Weighted cluster bounds for the extended Hubbard model on the chain at n = 1

Spin-½ electrons move on an infinite one-dimensional lattice. The bonds are j–(j+1). Each site has two bonds.

  H = Σ_bonds [−t T_ij + V q_i q_j] + Σ_sites (U/2) q_i²,

with T_ij = Σ_σ (c†_iσ c_jσ + h.c.) and q_i = n_i − 1. Here t = 1, V = 1 and U = 16. There is n = 1 electron per site, and e is the ground-state energy per site. How well do clusters of 2 to 8 sites bound e from below?

Bounds are rounded outwards (lower ones down, upper ones up), and levels are rounded down unless marked “about”. Unless stated otherwise, gaps and percentages come from the printed numbers.

Single bonds. Sharing each site's terms equally among its bonds writes H as a sum of two-site operators h.
  1 per cell: h = −T_12 + q_1 q_2 + 4(q_1² + q_2²). Its covalent and even ionic singlets form [[0, −2], [−2, 7]]. With N = 0 to 4 electrons the lowest levels are 9, 3, 3.5 − 0.5√65 ≥ −0.5312, 3 and 9.
The minima add, so e ≥ −0.5312.

Upper bounds come from trial states. Uncorrelated sites, filled at random so as to minimize just the on-site terms, have energy 0. A Hartree–Fock state in a doubled cell (local spins up to 0.49, hardly any net spin) gives e ≤ −0.13270. Matrix-product states of bond dimension 16, 40 and 100 give e ≤ −0.18144, −0.18153 and −0.18155. A gap is the distance from a lower bound to −0.18155, relative to the energy 0.18155 gained over the uncorrelated sites.

Anderson's clusters. Averaging a ground state over the lattice's symmetries keeps its energy and gives equivalent terms equal means. So if a cluster operator h has the same total coefficient, for each type of term, as one cell of H, then e = ⟨h⟩, which is at least the lowest level λ of h over all sectors of particle number and Sᶻ. Particle–hole symmetry makes a chemical potential unnecessary. A cluster's means refer to the lowest state of h, or to a mixture if there are several. The table gives the lower bound on e when each total is shared equally, and when the shares are optimized.
row | sites | bonds | largest sector | equal weights | optimized | gap | seconds
(a) | 0 1 2 | 2 | 9 | −0.29750 | −0.21964 | 21% | <0.1
(b) | 0 1 2 3 | 3 | 36 | −0.27759 | −0.20097 | 11% | <0.1
(c) | 0 1 2 3 4 | 4 | 100 | −0.24112 | −0.18848 | 3.8% | 0.1
(d) | 0 1 2 3 4 5 | 5 | 400 | −0.23655 | −0.18808 | 3.6% | 0.4
(e) | 0 1 2 3 4 5 6 | 6 | 1225 | −0.22181 | −0.18509 | 1.9% | 1
(f) | 0 1 2 3 4 5 6 7 | 7 | 4900 | −0.22000 | −0.18507 | 1.9% | 8
Optimized, (a) with 3 sites beats every equal-weight row.

Number the sites as listed, from 1. Row (a) has bonds 12 23. Its optimized weights round to
  h = −(T_12 + T_23)/2 + 0.78(q_1² + q_3²)/2 + 7.22 q_2² + (q_1 q_2 + q_2 q_3)/2.
With 0, 1, 2, … electrons the lowest levels are about 9.00, 0.71, 0.11, −0.220, 0.11, 0.71, 9.00. The proved minimum gives e ≥ −0.21964.

Row (c) has bonds 12 23 34 45. Its optimized weights round to
  h = −0.33(T_12 + T_45)/2 − 0.67(T_23 + T_34)/2 − 0.01(q_1² + q_5²)/2 + 4.39(q_2² + q_4²)/2 + 3.62 q_3² − 0.63(q_1 q_2 + q_4 q_5)/2 + 1.63(q_2 q_3 + q_3 q_4)/2.
The levels are about 9.00, 3.66, 1.60, −0.168, −0.187, −0.189, −0.187, −0.168, 1.60, 3.66, 9.00. The proved minimum gives e ≥ −0.18851. A separate certificate, not shown, has less rounded coefficients, and its own minimum over all particle numbers gives −0.18848.

Row (d) has bonds 12 23 34 45 56. Its optimized weights round to
  h = −0.171(T_12 + T_56)/2 − 0.5(T_23 + T_45)/2 − 0.329 T_34 − 0.004(q_1² + q_6²)/2 + 2.268(q_2² + q_5²)/2 + 5.736(q_3² + q_4²)/2 − 0.292(q_1 q_2 + q_5 q_6)/2 + 0.498(q_2 q_3 + q_4 q_5)/2 + 0.794 q_3 q_4.
The levels are about 9.00, 4.74, 1.82, 0.81, −0.183, −0.183, −0.188, −0.183, −0.183, 0.81, 1.82, 4.74, 9.00. The proved minimum gives e ≥ −0.18808.

Row (e) has bonds 12 23 34 45 56 67. In its certificate, h is the sum over rows of the coefficient times the average of the operators.
operators | equal share | mean at equal shares (uncertified) | optimized coefficient, rounded
T_ij, total −1:
  T_12, T_67 | 1/3 | 0.52 | −0.15
  T_23, T_56 | 1/3 | 0.36 | −0.35
  T_34, T_45 | 1/3 | 0.43 | −0.5
q_i², total 8:
  q_1², q_7² | 2/7 | 0.02 | 0
  q_2², q_6² | 2/7 | 0.03 | 1.62
  q_3², q_5² | 2/7 | 0.03 | 3.94
  q_4² | 1/7 | 0.03 | 2.44
q_i q_j, total 1:
  q_1 q_2, q_6 q_7 | 1/3 | −0.02 | −0.56
  q_2 q_3, q_5 q_6 | 1/3 | −0.01 | 0.29
  q_3 q_4, q_4 q_5 | 1/3 | −0.02 | 1.27
The levels are about 9.00, 5.17, 2.86, 0.92, 0.36, −0.174, −0.183, −0.185, −0.183, −0.174, 0.36, 0.92, 2.86, 5.17, 9.00. The proved minimum gives e ≥ −0.18519. A separate certificate with less rounded coefficients gives −0.18509. Equal weights let ⟨T_12⟩ exceed ⟨T_23⟩ by 0.16, and the optimum brings both to about 0.36.

Reweighting (e) gains 0.03672, or 91% of its gap at equal weights. By the unrounded bounds of separate runs, reweighting only q_i² gives 67% of that gain, only T_ij gives 6% and only q_i q_j gives 3%. Reweighting all but q_i² gives 12%, all but T_ij gives 89% and all but q_i q_j gives over 99%.

The gap 0.00354 of (e) splits among the terms of H by the difference of their uncertified means:
term | coefficient per site | mean in the bound | in the best trial state | part of the gap
T_ij | −1 | 0.36386 | 0.35678 | 0.0071
q_i² | 8 | 0.02382 | 0.02334 | −0.0038
q_i q_j | 1 | −0.01175 | −0.01151 | 0.0002

Result: −0.18507 ≤ e ≤ −0.18155, a gap of 1.9%. The lower bound comes from row (f), by a separate certificate that is not shown. The best mean-field energy found, −0.13270, is too high by 0.04885 to 0.05237.